Onsager's bound for 100 line charges in an anisotropic harmonic trap

100 classical line charges (or point vortices) move in a plane, each of charge q = 1. A pair at distance r has the energy −qq′ ln r, and the trap gives each particle (x² + 9y²)/2. Enclose the lowest energy E₀.

Bounds are rounded outwards (lower ones down, upper ones up). Gaps come from the printed bounds.

Onsager's idea is to smear each charge over a disc of radius a. By Newton's theorem that can only lower the repulsions, and it adds the self-energy q²(1/8 − ½ ln a). The result is a charged fluid, whose energy is convex in its density, so it can't lie below the fluid's equilibrium.

The fluid. A uniform ellipse with charge Q = 100 and semi-axes X, Y has the inner field 2Q(x/X, y/Y)/(X + Y). To cancel the trap it needs X(X + Y) = 200 and Y(X + Y) = 200/9. So (X + Y)² = 2000/9, X = 13.4164 and Y = 1.4907. Its energy is Q²[3/8 − ½ ln((X + Y)/2)] = 10000[3/8 − ¼ ln(500/9)] = −6293.459.

Smearing also raises a particle's trap energy by (5/4)qa². The two costs are least at a² = (1/5)q, when the disc has the fluid's density, and then total q²(3/8 − ½ ln a). So a = 0.4472, and with the unrounded a each particle costs 0.77736. Subtracting 77.736 gives E₀ ≥ −6371.195.

The best of 300 numerical descents gives −6371.195 ≤ E₀ ≤ −6370.711. Smearing adds 5.000 to each of its second moments Σqx², which the table compares with the fluid's.
axis | fluid's edge | farthest particle | fluid's moment | crystal's | smeared crystal's
x | 13.42 | 12.88 | 4500 | 4494 | 4499
y | 1.49 | 1.12 | 55.56 | 50.69 | 55.69

Overlapping discs account for 12.0% of the gap (uncertified, from unrounded values): 196 pairs within 0.89, the closest at 0.73. The rest is the smeared crystal's energy above the fluid's. Relative to Σq² = 100, the gap is 0.48%. Other shapes, each at its best size, do no better:
smearing | lower bound | gap
hollow rings | −6376.03 | 5.3%
Gaussian clouds | −6373.13 | 2.4%